The second S level of four bosons on a centre of charge 5, from its neighbours in Z

Four identical spinless bosons of unit mass and charge −1 move around a fixed charge Z = 5. In the continuum and in atomic units, H = Σᵢ(pᵢ²/2 − 5/rᵢ) + Σᵢ<ⱼ 1/rᵢⱼ. The sector S has L = 0 and even parity, with multiplets at E₁ ≤ E₂ ≤ …. Separate calculations give lower bounds on Y = E₁ + E₂ for two other values of the attracting charge Z, and for each two orthonormal trial states whose sums have kinetic energy at most T, ⟨Σ1/rᵢ⟩ at least A and repulsion at most B:
Z | Y ≥ | T | A | B
4 | −36.7559 | 36.7516 | 22.6831 | 17.2296
6 | −96.6200 | 96.6190 | 37.1828 | 29.8592
For Z = 5 it's also known that −33.5565 ≤ E₁ ≤ −33.5024.
What do these prove about E₂ at Z = 5, with no new integrals?

Bounds are rounded outwards (lower ones down, upper ones up), with square roots rounded up and Y/Z² down. Gaps come from the printed bounds.

E₂ isn't a minimum over states, but by Ky Fan's principle Y is a minimum over orthonormal pairs (in one component of each multiplet), so each row gives an upper bound T − 5A + B. Shrinking all lengths by s makes that s²T − s(5A − B), whose least value is −(5A − B)²/(4T).
From Z = 4: 5A − B = 96.1859, so Y ≤ −59.4343 as it stands, and Y ≤ −62.9341 at s ≈ 1.3086.
From Z = 6: 5A − B = 156.0548, so Y ≤ −59.4358 as it stands, and Y ≤ −63.0132 at s ≈ 0.8076.

Without repulsion the sector begins with 1s⁴ at −50; 1s³2s at −40.625, so Y ≥ −(29/8)Z² ≥ −90.625. Gaps below are measured from −63.0132, relative to the 27.6118 between these two.

1. In lengths 1/Z, H/Z² has a unit attracting charge and a positive repulsion of strength 1/Z. So Y/Z² can only rise as Z falls, and Y ≥ (5/6)² × (−96.6200) ≥ −67.0973, a gap of 15%.
2. A minimum of linear functions of Z is concave, and lies above its chords. As 5 = (1/2)·4 + (1/2)·6, Y ≥ (1/2)(−36.7559) + (1/2)(−96.6200) ≥ −66.6880, a gap of 13%. Even −(29/8)Z² alone would lose (29/8) × 1 × 1 = 3.63 to this chord, against the 3.67 lost here.
3. Likewise Y/Z² is concave in 1/Z. As 1/5 = (2/5)/4 + (3/5)/6, Y ≥ 25[(2/5)(−2.2972438) + (3/5)(−2.6838889)] ≥ −63.2308, a gap of 0.79%.
4. By the dilation above, √(−Y) is a maximum of the linear functions (ZA − B)/(2√T), so it's convex in Z. Then √(−Y) ≤ (1/2) × 6.062665 + (1/2) × 9.829548, and Y ≥ −63.1407, a gap of 0.46%.
5. Its slope never exceeds the limit √(29/8), so Z = 4 alone gives √(−Y) ≤ 6.062665 + 1 × 1.903944, and Y ≥ −63.4669, a gap of 1.6%.

Thus −63.1407 ≤ Y ≤ −63.0132, by step 4. Subtracting the opposite bounds on E₁ gives −29.6383 ≤ E₂ ≤ −29.4567, and E₂ − E₁ ≥ 3.8641. Uncertified, an interpolation of separate variational energies at Z = 4, 6, 10 and 18 gives Y ≈ −63.0607, and step 4 with those energies as inputs gives −63.1374. So of the gap of 0.1275, about 0.0475 is in the borrowed trial states, 0.0767 in the chord and 0.0033 in the given lower bounds.